Two-dimensional Be²⁺ in a cavity of radius 0.4: a lower bound from the local energy, built term by term

Electrons 1 and 2 move in the xy plane around a fixed nucleus of charge 4. Their distances from it are a and b, and from each other u, and ∇ acts on the coordinates of both. A hard wall confines them to a ≤ 0.4 and b ≤ 0.4. E is the ground-state energy. In atomic units
  H = −∇²/2 + V, with V = −4/a − 4/b + 1/u.
A large variational calculation gives E ≈ −51.6760 (computed). The task is to prove a lower bound without a basis set.

The configurations are |a − b| ≤ u ≤ a + b, with a ≤ 0.4 and b ≤ 0.4. The cosines of the triangle's angles at 1, 2 and the nucleus are c₁ = (a² + u² − b²)/(2au), c₂ = (b² + u² − a²)/(2bu) and c = (a² + b² − u²)/(2ab). The lowest state is unique and has no nodes, so it is a function of a, b and u that is symmetric in a and b. With Δ = ∇²,
  |∇a|² = 1, |∇b|² = 1, |∇u|² = 2, ∇a·∇b = 0, ∇a·∇u = c₁, ∇b·∇u = c₂, Δa = 1/a, Δb = 1/b, Δu = 2/u.

The local energy of φ = exp(−S) is
  W = Hφ/φ = V + ΔS/2 − |∇S|²/2.
For any state ψ of this form, integration by parts gives ⟨ψ|H − W|ψ⟩ = ∫|∇ψ − ψ∇φ/φ|²/2 ≥ 0, so E ≥ inf W (Barta's inequality). Here S must be finite inside the region. It may have cusps, but no kink across a surface, which would add a delta function to W. W is concave in the coefficients of S, so optimizing them is a convex problem with one constraint for each configuration, and only a few constraints are active. Adding a multiple of f to S changes W at the rate Δf/2 − ∇S·∇f. It can raise the best bound by at most its coefficient times the sum of these rates, weighted by the active constraints' Lagrange multipliers. Limits are for ε → 0⁺. Where W diverges, the constraint is that its leading coefficient is not negative, and the rates are those of that coefficient. The rates use the printed coefficients. Multipliers and optimized values are only computed. The multipliers add up to 1, apart from those where W diverges, and negligible ones are left out. “Proved” means that W ≥ the bound, with its denominators cleared, was verified rigorously for all configurations by Bernstein subdivision. Proved bounds are rounded down, and the gaps and their percentages come from the bounds and E as printed.

Start with S = α(a + b) + βu + γ(ln(0.16 − a²) + ln(0.16 − b²)), for which
  W = (α − 8)/(2a) + (α − 8)/(2b) + (β + 1)/u − β² − 2γ/(0.16 − a²) − 2γa²/(0.16 − a²)² − 2γ/(0.16 − b²) − 2γb²/(0.16 − b²)² − (α − 2γa/(0.16 − a²))²/2 − (α − 2γb/(0.16 − b²))²/2 − βc₁(α − 2γa/(0.16 − a²)) − βc₂(α − 2γb/(0.16 − b²)).
With γ = −0.04, β = −0.2 and α = 8, E ≥ −61 is proved, which leaves a gap of 9.3 to the computed E.
At the optimum, the active constraints are:
  (1) a = 0.302, b = 0.026, u = 0.276 (in line on the same side of the nucleus): multiplier 0.72
  (2) a = 0.28, b = 0.28, u = 0.41 (94° apart as seen from the nucleus): multiplier 0.28
Constraint (1) lies on a = b + ℓ, u = ℓ for some ℓ, where
  W = (α − 8)/(2b) + (β + 1)/ℓ − 50γ/((2 + 5b + 5ℓ)(2 − 5b − 5ℓ)) − 1250γ(b + ℓ)²/((2 + 5b + 5ℓ)²(2 − 5b − 5ℓ)²) − 50γ/(4 − 25b²) − 1250γb²/(4 − 25b²)² + (α − 8)/(2(b + ℓ)) − (α + β − 50γ(b + ℓ)/((2 + 5b + 5ℓ)(2 − 5b − 5ℓ)))²/2 − (α − β − 50γb/(4 − 25b²))²/2.

Each new term comes from a scan of simple ones, with constants sized from the variational wave function. Every candidate in turn is added, with all the coefficients roughly optimized, and one is picked by how much of the gap it closes, with a penalty for a long Δf. The other candidates shown are sampled afterwards, favouring those that gain, but leaving out any that beat it or nearly tie. Pairs of the candidates shown are tried too, though some may be skipped. A pair is kept only if it looks clearly better than those tried that include the term picked and have no tiny coefficient. The search also tries dropping a term that it added earlier, or changing any constant in it. These tries are reported only when they are adopted.

Round 1. About 120 candidates are tried for a term δf, including these:
  f = ab/(0.2 + a + b)², Δf = a/(b(0.2 + a + b)²) + b/(a(0.2 + a + b)²) − 6a/(0.2 + a + b)³ − 6b/(0.2 + a + b)³ + 12ab/(0.2 + a + b)⁴.
  f = b²/(1 + a + u)² + a²/(1 + b + u)².
  f = ab/(0.5 + a + b)², Δf = a/(b(0.5 + a + b)²) + b/(a(0.5 + a + b)²) − 6a/(0.5 + a + b)³ − 6b/(0.5 + a + b)³ + 12ab/(0.5 + a + b)⁴.
  f = ln(0.3 + a) + ln(0.3 + b), Δf = 1/(a(0.3 + a)) − 1/(0.3 + a)² + 1/(b(0.3 + b)) − 1/(0.3 + b)².
  f = a² + b², Δf = 8.
With all the coefficients optimized again:
  f | rates at (1), (2) | weighted sum | best δ | bound
  ab/(0.2 + a + b)² | 7.0, −2.8 | 4.3 | no gain (meaning under about 1% of what is left to gain)
  b²/(1 + a + u)² + a²/(1 + b + u)² | −2.7, −0.85 | −2.2 | −3.8 | −57.4
  ab/(0.5 + a + b)² | 3.4, −2.1 | 1.9 | no gain
  ln(0.3 + a) + ln(0.3 + b) | 17, −25 | 5.2 | 1.4 | −58.2
  a² + b² | −1.4, −5.1 | −2.4 | −6.7 | −56.0
Keep a² + b², so that S = α(a + b) + βu + γ(ln(0.16 − a²) + ln(0.16 − b²)) + δ(a² + b²).
With δ = −6.7, γ = −0.99, β = −0.15 and α = 8.06, E ≥ −56.1 is proved, which leaves a gap of 4.4.
At the optimum, the active constraints are:
  (1) a = 0.216, b = 0.029, u = 0.187 (in line on the same side of the nucleus): multiplier 0.6997
  (2) a = 0.1, b = 0.1, u = 0.2 (in line on opposite sides of the nucleus): multiplier 0.3
  (3) a = 0.39, b = 0.3897, u = 0.2 (30° apart as seen from the nucleus): multiplier 0.0003
Constraint (2) lies on a = b, u = 2b, where
  W = (2α + β − 15)/(2b) + 4δ − 100γ/(4 − 25b²) − 2500γb²/(4 − 25b²)² − (α + β + 2δb − 50γb/(4 − 25b²))².

Round 2. About 120 candidates are tried for a term ηf, including these:
  f = ln(0.03 + a² + b² + u²), Δf = 4800(1 + 25a² + 25b²)/(3 + 100a² + 100b² + 100u²)².
  f = ln(0.01 + a² + b²), Δf = 8/(0.01 + a² + b²) − 4a²/(0.01 + a² + b²)² − 4b²/(0.01 + a² + b²)².
  f = ab/(0.5 + a + b), Δf = a/(b(0.5 + a + b)) + b/(a(0.5 + a + b)) − 3a/(0.5 + a + b)² − 3b/(0.5 + a + b)² + 4ab/(0.5 + a + b)³.
  f = ab/(a + b), Δf = a/(b(a + b)) + b/(a(a + b)) − 3a/(a + b)² − 3b/(a + b)² + 4ab/(a + b)³.
  f = 1/(1 + a + b + u), Δf = −1/(a(1 + a + b + u)²) − 1/(b(1 + a + b + u)²) − 2/(u(1 + a + b + u)²) + 4(2 + c₁ + c₂)/(1 + a + b + u)³.
  f = ln(0.1 + u²), Δf = 80/(1 + 10u²)².
  f = u/(0.1 + a + b), Δf = 2/(u(0.1 + a + b)) − 2(c₁ + c₂)/(0.1 + a + b)² − u/(a(0.1 + a + b)²) − u/(b(0.1 + a + b)²) + 4u/(0.1 + a + b)³.
With all the coefficients optimized again:
  f | rates at (1), (2), (3) | weighted sum | best η | bound
  ln(0.03 + a² + b² + u²) | 1.5, −61, −450 | −17 | −0.053 | −55.3
  ln(0.01 + a² + b²) | −33, −16, −490 | −28 | −0.026 | −55.5
  ab/(0.5 + a + b) | 1.9, −1.1, −42 | 0.99 | 0.46 | −55.7
  ab/(a + b) | 3.7, −3.9, −50 | 1.4 | 0.52 | −55.5
  1/(1 + a + b + u) | −2.2, 11, 62 | 1.8 | 0.30 | −55.6
  ln(0.1 + u²) | 20, −25, −120 | 6.5 | 0.26 | −54.7
  u/(0.1 + a + b) | 19, −30, −1.3 | 4.3 | 0.045 | −55.9
Keep ln(0.1 + u²), so that S = α(a + b) + βu + γ(ln(0.16 − a²) + ln(0.16 − b²)) + δ(a² + b²) + η ln(0.1 + u²).
With η = 0.26, δ = −7, γ = −1, β = −0.98 and α = 8.06, E ≥ −54.7 is proved, which leaves a gap of 3.0.
At the optimum, the active constraints are:
  (1) a = 0.217, b = 0.026, u = 0.191 (in line on the same side of the nucleus): multiplier 0.52
  (2) a = 0.135, b = 0.135, u = 0.27 (in line on opposite sides of the nucleus): multiplier 0.39
  (3) a = 0.07, b = 0.028, u = 0.042 (in line on the same side of the nucleus): multiplier 0.09
  (4) a = 0.4 − ε, b = 0.4 − ε, u = ε (electrons 1 and 2 together, both at the wall): ε²W → −γ² − γ, multiplier 2.9

Round 3. About 120 candidates are tried for a term ζf, including these:
  f = (a − b)²/(0.05 + u), Δf = 2(a − b)/(a(0.05 + u)) − 2(a − b)/(b(0.05 + u)) + 4/(0.05 + u) − 2(a − b)²/(u(0.05 + u)²) + 4(a − b)(c₂ − c₁)/(0.05 + u)² + 4(a − b)²/(0.05 + u)³.
  f = (a − b)²/(0.5 + u), Δf = 2(a − b)/(a(0.5 + u)) − 2(a − b)/(b(0.5 + u)) + 4/(0.5 + u) − 2(a − b)²/(u(0.5 + u)²) + 4(a − b)(c₂ − c₁)/(0.5 + u)² + 4(a − b)²/(0.5 + u)³.
  f = a²/(0.03 + a) + b²/(0.03 + b), Δf = 4/(0.03 + a) − 5a/(0.03 + a)² + 2a²/(0.03 + a)³ + 4/(0.03 + b) − 5b/(0.03 + b)² + 2b²/(0.03 + b)³.
  f = (b − u)/(0.1 + a) + (a − u)/(0.1 + b), Δf = 1/(b(0.1 + a)) − 2/(u(0.1 + a)) − (b − u)/(a(0.1 + a)²) + 2c₁/(0.1 + a)² + 2(b − u)/(0.1 + a)³ + 1/(a(0.1 + b)) − 2/(u(0.1 + b)) − (a − u)/(b(0.1 + b)²) + 2c₂/(0.1 + b)² + 2(a − u)/(0.1 + b)³.
With all the coefficients optimized again:
  f | rates at (1), (2), (3), (4) | weighted sum | best ζ | bound
  (a − b)²/(0.05 + u) | −30, 6.3, −7.2, 0 | −14 | −0.15 | −53.51
  (a − b)²/(0.5 + u) | −8.4, 2.6, 1.6, 0 | −3.2 | −0.21 | −54.24
  a²/(0.03 + a) + b²/(0.03 + b) | 6.8, −7.7, 12, 0 | 1.6 | 0.088 | −54.53
  (b − u)/(0.1 + a) + (a − u)/(0.1 + b) | −140, 62, −330, 0 | −78 | −0.015 | −53.97
Keep (a − b)²/(0.05 + u), so that S = α(a + b) + βu + γ(ln(0.16 − a²) + ln(0.16 − b²)) + δ(a² + b²) + η ln(0.1 + u²) + ζ(a − b)²/(0.05 + u).
With ζ = −0.14, η = 0.17, δ = −6.3, γ = −0.986, β = −0.857 and α = 8, E ≥ −53.54 is proved, which leaves a gap of 1.9.
At the optimum, the active constraints are:
  (1) a = 0.127, b = 0.127, u = 0.246 (151° apart as seen from the nucleus): multiplier 0.355
  (2) a = 0.12, b = 0.046, u = 0.074 (in line on the same side of the nucleus): multiplier 0.34
  (3) a = 0.219, b = 0.073, u = 0.215 (77° apart as seen from the nucleus): multiplier 0.3
  (4) a = 0.367, b = 0.367, u = 0.048 (7° apart as seen from the nucleus): multiplier 0.005
  (5) a = ε + ε², b = ε², u = ε (both at the nucleus, in line on the same side of the nucleus): ε²W → α/2 − 4, multiplier 11
Constraint (1) lies on a = b, where
  W = (α − 8)/b + (β + 1)/u + 4δ + 4η/(0.1 + u²) − 4ηu²/(0.1 + u²)² + 2ζ/(0.05 + u) − 100γ/(4 − 25b²) − 2500γb²/(4 − 25b²)² − (4b² − u²)(β + 2ηu/(0.1 + u²))²/(4b²) − (α + 0.5βu/b + 2δb + ηu²/(b(0.1 + u²)) − 50γb/(4 − 25b²))².

Round 4. About 120 candidates are tried for a term κf, including these:
  f = ab/(0.1 + a + b), Δf = a/(b(0.1 + a + b)) + b/(a(0.1 + a + b)) − 3a/(0.1 + a + b)² − 3b/(0.1 + a + b)² + 4ab/(0.1 + a + b)³.
  f = u², Δf = 8.
  f = ab/(0.2 + a + b)².
  f = ab/(0.1 + a + b)², Δf = a/(b(0.1 + a + b)²) + b/(a(0.1 + a + b)²) − 6a/(0.1 + a + b)³ − 6b/(0.1 + a + b)³ + 12ab/(0.1 + a + b)⁴.
  f = 1/(0.1 + a + b), Δf = −1/(a(0.1 + a + b)²) − 1/(b(0.1 + a + b)²) + 4/(0.1 + a + b)³.
  f = abu/(0.1 + a + b + u)³.
With all the coefficients optimized again:
  f | rates at (1), (2), (3), (4), (5) | weighted sum | best κ | bound
  ab/(0.1 + a + b) | −3.1, −1.3, −2.5, −16, 0 | −2.4 | −0.41 | −52.90
  u² | −3.4, 4.2, 0.24, 3.7, 0 | 0.31 | 0.11 | −53.48
  ab/(0.2 + a + b)² | −5.3, −3.9, −4.3, −6.2, 0 | −4.5 | −0.23 | −52.73
  ab/(0.1 + a + b)² | −7.5, −8.9, −6.4, −4.7, 0 | −7.6 | −0.067 | −53.04
  1/(0.1 + a + b) | 110, 120, 83, 91, −50 | −440 | −0.0024 | −52.88
  abu/(0.1 + a + b + u)³ | −0.99, −2.7, −1.1, 2.1, 0 | −1.6 | −0.48 | −52.99
Keep ab/(0.2 + a + b)², so that S = α(a + b) + βu + γ(ln(0.16 − a²) + ln(0.16 − b²)) + δ(a² + b²) + η ln(0.1 + u²) + ζ(a − b)²/(0.05 + u) + κab/(0.2 + a + b)².
With κ = −0.23, ζ = −0.19, η = 0.15, δ = −6.4, γ = −0.99, β = −0.795 and α = 8.003, E ≥ −52.75 is proved, which leaves a gap of 1.1.
At the optimum, the active constraints are:
  (1) a = 0.199, b = 0.071, u = 0.215 (93° apart as seen from the nucleus): multiplier 0.756
  (2) a = 0.08, b = 0.08, u = 0.05 (36° apart as seen from the nucleus): multiplier 0.15
  (3) a = 0.061, b = 0.009, u = 0.052 (in line on the same side of the nucleus): multiplier 0.09
  (4) a = 0.37, b = 0.37, u = 0.05 (8° apart as seen from the nucleus): multiplier 0.004
  (5) a = 0.1 + ε, b = ε, u = 0.1 (electron 2 at the nucleus, in line on the same side of the nucleus): εW → α/2 − 2ζ/3 + 5κ/9 − 4, multiplier 2.7
  (6) a = ε + ε², b = ε², u = ε (both at the nucleus, in line on the same side of the nucleus): ε²W → α/2 − 4, multiplier 0.32

Round 5. About 110 candidates are tried for a term νf, including these:
  f = ln(0.2 + u), Δf = 2/(u(0.2 + u)) − 2/(0.2 + u)².
  f = au/(a + u) + bu/(b + u).
  f = u².
  f = abu/(0.1 + a + b + u)².
With all the coefficients optimized again:
  f | rates at (1), (2), (3), (4), (5), (6) | weighted sum | best ν | bound
  ln(0.2 + u) | −20, 49, 66, 50, 0, 0 | −1.6 | −0.17 | −52.51
  au/(a + u) + bu/(b + u) | −6.3, 0.29, 21, 17, 0.5, 0.5 | −1.3 | −0.018 | −52.72
  u² | −0.52, 3.6, 4.1, 3.7, 0, 0 | 0.53 | 0.26 | −52.63
  abu/(0.1 + a + b + u)² | −0.65, −0.089, 1.6, 1.5, 0.056, 0 | −0.20 | −0.27 | −52.70
Keep ln(0.2 + u), so that S = α(a + b) + βu + γ(ln(0.16 − a²) + ln(0.16 − b²)) + δ(a² + b²) + η ln(0.1 + u²) + ζ(a − b)²/(0.05 + u) + κab/(0.2 + a + b)² + ν ln(0.2 + u).
With ν = −0.17, κ = −0.22, ζ = −0.185, η = 0.025, δ = −6.2, γ = −0.979, β = −0.017 and α = 8, E ≥ −52.53 is proved, which leaves a gap of 0.85.

In all, S = 8(a + b) − 0.017u − 0.979(ln(0.16 − a²) + ln(0.16 − b²)) − 6.2(a² + b²) + 0.025 ln(0.1 + u²) − 0.185(a − b)²/(0.05 + u) − 0.22ab/(0.2 + a + b)² − 0.17 ln(0.2 + u)
gives E ≥ −52.53. The gap is 9.2% of the first one. Optimized, all the terms give −52.51, and leaving out one that was added earlier would give:
  without a² + b²: −58.7
  without ln(0.1 + u²): −52.53
  without (a − b)²/(0.05 + u): −54.5
  without ab/(0.2 + a + b)²: −53.42